The equation of state of the Hubbard model on the chain

Spin-½ electrons move on an infinite one-dimensional lattice. The bonds are j–(j+1). Each site has two bonds.

  H = −Σ_bonds t T_ij + Σ_sites U d_i,

with T_ij = Σ_σ (c†_iσ c_jσ + h.c.), n_i = n_i↑ + n_i↓ and d_i = n_i↑ n_i↓. Here t = 1 and U = 8. Let e(n) be the ground-state energy per site at n electrons per site. What do bounds on it prove about the chemical potential, the charge gap at n = 1 and phase separation?

Bounds are rounded outwards (lower ones down, upper ones up), and the lines' intercepts down; a tiny safety margin can shift even round values. Percentages come from the printed numbers.

Lower bounds come from Anderson's argument. In a symmetry-averaged state equivalent terms have equal means, so one cell of H − μ Σ n_i has the same mean as any cluster operator h with the same total coefficient for each type of term. That mean is at least the lowest level of h over all particle numbers. The coefficients are optimized on the sites 0 1 2 3, and then on 0 1 2 3 4 5 6 7, there with T_ij and S_i·S_j allowed on further pairs (S_i the spin at i), in 8 s a point. Upper bounds are from matrix-product states of bond dimension up to 56. The gap between the two is given relative to the energy that the upper bound gains over uncorrelated sites, filled at random so as to minimize just the on-site terms.

At n = 1, with sites numbered from 1 as listed, the coefficients on four sites, at μ = 4.42, round to
  h = −0.5(T_12 + T_34)/2 − 0.5 T_23 + 0.35(d_1 + d_4)/2 + 7.65(d_2 + d_3)/2 − 0.39(n_1 + n_4)/2 − 4.03(n_2 + n_3)/2.
With 0, 1, 2, … electrons the lowest levels are about 0.00, −2.54, −4.35, −4.58, −4.796, −4.795, −4.775, −3.18, −0.84. The proved minimum gives e ≥ −4.7961 + 4.42 = −0.3761.

The table's other lower bounds, including all those on 8 sites, come from separate certificates that are not shown. Unless stated otherwise, what follows uses the better lower bound in each row. Each certificate holds at every density, as a line of slope μ below e(n).
n | lower bound, 4 sites | lower bound, 8 sites | upper bound | uncorrelated sites | gap | the better bound's line
1/5 | −0.4001 | −0.3842 | −0.3772 | 0 | 1.9% | −0.0352 − 1.745n
1/4 | −0.5001 | −0.4697 | −0.4570 | 0 | 2.8% | −0.0902 − 1.518n
1/3 | −0.6100 | −0.5830 | −0.5707 | 0 | 2.2% | −0.162 − 1.263n
1/2 | −0.8020 | −0.7320 | −0.7102 | 0 | 3.1% | −0.5305 − 0.403n
2/3 | −0.7875 | −0.7352 | −0.7145 | 0 | 2.9% | −1.0092 + 0.411n
3/4 | −0.7535 | −0.6889 | −0.6630 | 0 | 3.9% | −1.3452 + 0.875n
4/5 | −0.6913 | −0.6372 | −0.6154 | 0 | 3.5% | −1.518 + 1.101n
1 | −0.3761 | −0.3344 | −0.3275 | 0 | 2.1% | −4.3344 + 4n
5/4 | 1.2465 | 1.3111 | 1.3370 | 2.0000 | 3.9% | −7.5414 + 7.082n
Exactly, e(0) = 0 and e(2) = 8.

Since e is convex, its slopes on either side of n lie between those of any chords to a lower and a higher density. The best chords give:
  n = 1/5: μ ≥ (−0.3842 − 0)/0.2 ≥ −1.93 and μ ≤ (−0.4570 + 0.3842)/0.05 ≤ −1.45
  n = 1/4: μ ≥ (−0.4697 + 0.3772)/0.05 ≥ −1.85 and μ ≤ (−0.5707 + 0.4697)/(1/12) ≤ −1.21
  n = 1/3: μ ≥ (−0.5830 + 0.4570)/(1/12) ≥ −1.52 and μ ≤ (−0.7102 + 0.5830)/(1/6) ≤ −0.76
  n = 1/2: μ ≥ (−0.7320 + 0.5707)/(1/6) ≥ −0.97 and μ ≤ (−0.7145 + 0.7320)/(1/6) ≤ 0.11
  n = 2/3: μ ≥ (−0.7352 + 0.7102)/(1/6) ≥ −0.15 and μ ≤ (−0.6630 + 0.7352)/(1/12) ≤ 0.87
  n = 3/4: μ ≥ (−0.6889 + 0.7145)/(1/12) ≥ 0.30 and μ ≤ (−0.3275 + 0.6889)/0.25 ≤ 1.45
  n = 4/5: μ ≥ (−0.6372 + 0.7145)/(2/15) ≥ 0.57 and μ ≤ (−0.3275 + 0.6372)/0.2 ≤ 1.55
  n = 1: μ ≥ (−0.3344 + 0.6154)/0.2 ≥ 1.40 and μ ≤ (1.3370 + 0.3344)/0.25 ≤ 6.69
  n = 5/4: μ ≥ (1.3111 + 0.3275)/0.25 ≥ 6.55 and μ ≤ (8 − 1.3111)/0.75 ≤ 8.92
The charge gap at n = 1, the jump of the slope, is at most 6.69 − 1.40 = 5.29. Chords cannot show that it is positive.

If two densities coexist, e is linear between them. That rules out these pairs, and any that enclose them:
  0 and 1/4: mixed with weights 1/5 and 4/5, they have energy at least −0.3758, but e(1/5) ≤ −0.3772;
  1/4 and 1/2: mixed with weights 2/3 and 1/3, they have energy at least −0.5572, but e(1/3) ≤ −0.5707;
  1/3 and 2/3: mixed with weights 1/2 and 1/2, they have energy at least −0.6591, but e(1/2) ≤ −0.7102;
  1/2 and 3/4: mixed with weights 1/3 and 2/3, they have energy at least −0.7033, but e(2/3) ≤ −0.7145;
  2/3 and 1: mixed with weights 3/5 and 2/5, they have energy at least −0.5749, but e(4/5) ≤ −0.6154;
  4/5 and 5/4: mixed with weights 5/9 and 4/9, they have energy at least 0.2287, but e(1) ≤ −0.3275;
  1 and 2: mixed with weights 3/4 and 1/4, they have energy at least 1.7492, but e(5/4) ≤ 1.3370.

At a given μ the density minimizes e − μn. A line a + sn and a trial value Φ of e − μn then require a + (s − μ)n ≤ Φ.
  At μ = 0 the state with n = 2/3 reaches −0.7145, so n ≥ (−0.7145 + 0.5305)/(−0.403) ≥ 0.45 and n ≤ (−0.7145 + 1.0092)/0.411 ≤ 0.72.
  At μ = 2 the state with n = 1 reaches −2.3275, so n ≥ (−2.3275 + 1.5180)/(1.101 − 2) ≥ 0.90 and n ≤ (−2.3275 + 4.3344)/(4 − 2) ≤ 1.01.
  At μ = 3.5 the state with n = 1 reaches −3.8275, so n ≥ (−3.8275 + 1.5180)/(1.101 − 3.5) ≥ 0.96 and n ≤ (−3.8275 + 4.3344)/(4 − 3.5) ≤ 1.02.
  At μ = 5.5 the state with n = 1 reaches −5.8275, so n ≥ (−5.8275 + 4.3344)/(4 − 5.5) ≥ 0.99 and n ≤ (−5.8275 + 7.5414)/(7.082 − 5.5) ≤ 1.09.